Is the CCSD density matrix that of any state? SNO⁺ with O–N–S at 105°, (4e, 4o)

The model geometry is linear, with these bond lengths in Å: N–O 1.13; N–S 1.49. From there the angle O–N–S is set to 105°. H is the Coulomb Hamiltonian of 4 electrons in the 4 natural orbitals of a ¹A′ CASSCF/cc-pVDZ solution, with 13 inner orbitals (11 a′, 2 a″) kept full. This finite model is defined by its integrals in double precision, and its lower bounds say nothing about the continuum.

Orbitals (Cs labels; main atomic weights):
1 (a″): nonbonding π; O 2p 54%, S 3p 44%
2 (a′): in-plane π*(N–O, N–S); O 2p 46%, S 3p 44%
3 (a′): mixed; S 3p 54%, O 2p 40%
4 (a″): π*(N–O, N–S); N 2p 50%, S 3p 20%, non-valence 11%

The determinant Φ with occupations |2200⟩ lies at −526.2196 hartree. E is H's lowest singlet eigenvalue, in millihartree (mEh) from there, and −E will be called the correlation energy. Which positivity conditions do the CCSD moments break, and does that take the CCSD energy below E?

Energy bounds are rounded outwards (lower ones down, upper ones up), and the Hartree–Fock, MP2, CCSD and CCSD(T) energies towards E. The bounds' gaps, and the percentages that follow, come from the printed numbers.

⟨H⟩ is linear in the one- and two-electron density matrices (the moments), so its minimum under conditions that every state obeys is a lower bound, here certified in interval arithmetic. The minimizing moments are called the optimum. With annihilators a, occupations n = a†a and their total N, ⟨B†B⟩ ≥ 0 for any linear combination B of monomials aa (D), a†a† (Q) or a†a (G). For aaa (T1) or a†aa (T2), the three-electron terms cancel in ⟨B†B + BB†⟩ ≥ 0. The moments are spin-invariant, and obey the sum rules ⟨X(N − 4)⟩ = ⟨XS_z⟩ = 0 for X = 1 or a†a.

Full CI (12 ¹A′ functions) gives a state Ψ with the leading weights |2200⟩ 0.781, |2020⟩ 0.167, |1111⟩ 0.026, |0202⟩ 0.013, |0022⟩ 0.0095, |0220⟩ 0.0021. Ψ proves E ≤ −143.231 and is numerically exact, so a lower bound's gap to that is its own slack. MP2, CCSD (iterated from the CISD amplitudes) and CCSD(T) are floating-point values for the same H, on the restricted Hartree–Fock solution that Φ relaxes to. Its HOMO–LUMO gap is 0.37 hartree. In mEh from Φ, it lies at −1.207, MP2 at −117.663, CCSD at −138.979 and CCSD(T) at −141.213.

The CCSD moments are symmetrized matrix elements between its left (Λ) and right states. They obey the sum rules and give its energy, but since the two states differ, squares need not be positive. Like the optima, they are uncertified. In this selection, n with no arrow counts both spins, and S is an orbital's spin.
rounded mean of | Ψ | CCSD | DQG+T1+T2 | DQG
n₁ | 1.924 | 1.935 | 1.922 | 1.912
n₂ | 1.620 | 1.623 | 1.623 | 1.632
n₃ | 0.384 | 0.380 | 0.380 | 0.373
n₄ | 0.072 | 0.062 | 0.075 | 0.083
a†₃↑a†₃↓a₂↓a₂↑ | −0.373 | −0.375 | −0.372 | −0.374
a†₄↑a†₄↓a₁↓a₁↑ | −0.142 | −0.135 | −0.145 | −0.151
a†₃↑a†₃↓a₁↓a₁↑ | −0.042 | −0.040 | −0.035 | −0.042
S₁·S₂ | −0.016 | −0.018 | −0.017 | −0.015
S₁·S₄ | −0.010 | −0.005 | −0.009 | −0.019

An eigenvalue is the least value of a condition's mean square over B with coefficients of norm 1. For the CCSD moments:
condition | eigenvalue | its operator B
D | −0.0020 | 0.78 a₄↓a₄↑ − 0.54 a₃↓a₃↑ − 0.24 a₂↓a₂↑ + 0.11 a₃↓a₂↑ − 0.11 a₃↑a₂↓ + …
Q | −0.0018 | 0.68 a†₂↑a†₂↓ − 0.63 a†₁↑a†₁↓ + 0.30 a†₃↑a†₃↓ + 0.14 a†₂↑a†₃↓ − 0.14 a†₂↓a†₃↑ + …
G | −0.0030 | 0.61 a†₁↑a₄↑ + 0.61 a†₁↓a₄↓ + 0.34 a†₂↑a₃↑ + 0.34 a†₂↓a₃↓ + …
T1 | −0.0016 | 0.56 a₄↑a₃↑a₂↓ − 0.51 a₃↓a₃↑a₁↑ − 0.49 a₄↑a₃↓a₂↑ + 0.24 a₄↓a₄↑a₁↑ − 0.20 a₃↓a₂↑a₁↑ + …
T2 | −0.0038 | 0.51 n₃↓a₂↑ − 0.50 a†₂↓a₃↓a₃↑ + 0.45 n₃↑a₂↑ − 0.29 n₂↓a₂↑ + 0.24 n₄↑a₂↑ + …

CCSD violates D, for example on orbitals 1 [nonbonding π] and 4 [π*(N–O, N–S)]. Take B₁ = a₁↓a₁↑ and B₂ = a₄↓a₄↑.
rounded mean of | Ψ | CCSD
B₁†B₁ = n₁↑n₁↓ | 0.9490 | 0.9551
B₂†B₂ = n₄↑n₄↓ | 0.0232 | 0.0184
B₁†B₂ = a†₁↑a†₁↓a₄↓a₄↑ | −0.1423 | −0.1354
In the last column the cross term's size exceeds the Cauchy–Schwarz limit √(0.9551×0.0184) = 0.1326. For B = B₁ + 7B₂, ⟨B†B⟩ = 0.9551 + 49×0.0184 − 14×0.1354 = −0.0389, against 0.0936 in Ψ.

CCSD violates Q, for example on orbitals 1 [nonbonding π], 2 [in-plane π*(N–O, N–S)] and 4 [π*(N–O, N–S)]. Take B₁ = a†₄↑a†₄↓, B₂ = a†₂↑a†₂↓ and B₃ = a†₁↑a†₁↓.
rounded mean of | Ψ | CCSD
B₁†B₁ = (1−n₄↑)(1−n₄↓) = 1 − n₄↑ − n₄↓ + n₄↑n₄↓ | 0.9509 | 0.9568
B₂†B₂ = (1−n₂↑)(1−n₂↓) = 1 − n₂↑ − n₂↓ + n₂↑n₂↓ | 0.1773 | 0.1760
B₃†B₃ = (1−n₁↑)(1−n₁↓) = 1 − n₁↑ − n₁↓ + n₁↑n₁↓ | 0.0251 | 0.0201
B₁†B₂ = a₄↓a₄↑a†₂↑a†₂↓ = a†₂↑a†₂↓a₄↓a₄↑ | −0.0184 | −0.0161
B₁†B₃ = a₄↓a₄↑a†₁↑a†₁↓ = a†₁↑a†₁↓a₄↓a₄↑ | −0.1423 | −0.1354
B₂†B₃ = a₂↓a₂↑a†₁↑a†₁↓ = a†₁↑a†₁↓a₂↓a₂↑ | 0.0207 | 0.0209
For B = B₁ − B₂ + 7B₃, the last column gives ⟨B†B⟩ = 0.9568 + 0.1760 + 49×0.0201 + 2×0.0161 − 14×0.1354 − 14×0.0209 = −0.0383, against 0.1129 in Ψ.

CCSD violates G, for example on orbitals 1 [nonbonding π], 2 [in-plane π*(N–O, N–S)], 3 [mixed] and 4 [π*(N–O, N–S)]. Take B₁ = a†₄↑a₁↓, B₂ = a†₂↑a₃↓ and B₃ = a†₁↑a₄↓.
rounded mean of | Ψ | CCSD
B₁†B₁ = n₁↓(1−n₄↑) = n₁↓ − n₁↓n₄↑ | 0.9520 | 0.9593
B₂†B₂ = (1−n₂↑)n₃↓ = n₃↓ − n₂↑n₃↓ | 0.1803 | 0.1802
B₃†B₃ = (1−n₁↑)n₄↓ = n₄↓ − n₁↑n₄↓ | 0.0262 | 0.0226
B₁†B₂ = a†₁↓a₄↑a†₂↑a₃↓ = −a†₁↓a†₂↑a₄↑a₃↓ | −0.0564 | −0.0628
B₁†B₃ = a†₁↓a₄↑a†₁↑a₄↓ = −a†₁↑a†₁↓a₄↓a₄↑ | 0.1423 | 0.1354
B₂†B₃ = a†₃↓a₂↑a†₁↑a₄↓ = −a†₁↑a†₃↓a₄↓a₂↑ | −0.0302 | −0.0374
For B = B₁ − B₂ − 7B₃, the last column gives ⟨B†B⟩ = 0.9593 + 0.1802 + 49×0.0226 + 2×0.0628 − 14×0.1354 − 14×0.0374 = −0.0467, against 0.1139 in Ψ.

CCSD violates T1, for example on orbitals 1 [nonbonding π], 2 [in-plane π*(N–O, N–S)] and 4 [π*(N–O, N–S)]. Take B₁ = a₄↑a₂↓a₁↑ and B₂ = a₄↓a₂↑a₁↑ (braces are anticommutators).
rounded mean of | Ψ | CCSD
{B₁†, B₁} = n₁↑n₂↓n₄↑ + (1−n₁↑)(1−n₂↓)(1−n₄↑) = 1 − n₁↑ − n₂↓ − n₄↑ + n₁↑n₂↓ + n₁↑n₄↑ + n₂↓n₄↑ | 0.0066 | 0.0090
{B₂†, B₂} = n₁↑n₂↑n₄↓ + (1−n₁↑)(1−n₂↑)(1−n₄↓) | 0.0024 | 0.0004
{B₁†, B₂} = [n₁↑ + (1−n₁↑)]a†₂↓a†₄↑a₄↓a₂↑ = a†₂↓a†₄↑a₄↓a₂↑ | 0.0039 | 0.0029
In the last column the cross term's size exceeds the Cauchy–Schwarz limit √(0.0090×0.0004) = 0.0019. For B = B₁ − 3B₂, ⟨B†B + BB†⟩ = 0.0090 + 9×0.0004 − 6×0.0029 = −0.0048, against 0.0048 in Ψ.

The lower bounds L are:
conditions | L | gap over −E | seconds
DQ | −463.654 | 224% | 0.01
DQG | −149.398 | 4.3% | 0.02
DQG+T1 | −145.420 | 1.5% | 0.02
DQG+T1+T2 | −143.607 | 0.26% | 0.05
Each comes with an identity ⟨H⟩ − L = a sum of squares, which holds for any moments that obey the sum rules. Split by condition, the certificates found give, in mEh:
certificate | moments | D | Q | G | T1 | T2 | rounding | ⟨H⟩ − L
DQ | Ψ | 144.199 | 176.224 | – | – | – | 0.000 | 320.423
DQ | CCSD | 147.126 | 177.548 | – | – | – | 0.001 | 324.675
DQG | Ψ | 0.489 | 0.258 | 5.419 | – | – | 0.001 | 6.167
DQG | CCSD | 0.326 | 0.247 | 9.845 | – | – | 0.001 | 10.419
DQG+T1 | Ψ | 0.494 | 0.460 | 1.054 | 0.180 | – | 0.001 | 2.189
DQG+T1 | CCSD | −0.232 | 0.122 | 6.051 | 0.500 | – | 0.000 | 6.441
DQG+T1+T2 | Ψ | 0.000 | 0.000 | 0.194 | 0.003 | 0.178 | 0.001 | 0.376
DQG+T1+T2 | CCSD | 0.000 | 0.000 | 1.876 | 0.004 | 2.748 | 0.000 | 4.628

CCSD is at least 4.252 mEh above E (about 3.0% of −E), although no state has its moments. CCSD(T) is at least 2.018 mEh above E (about 1.4% of −E). MP2 is at least 25.568 mEh above E (about 18% of −E).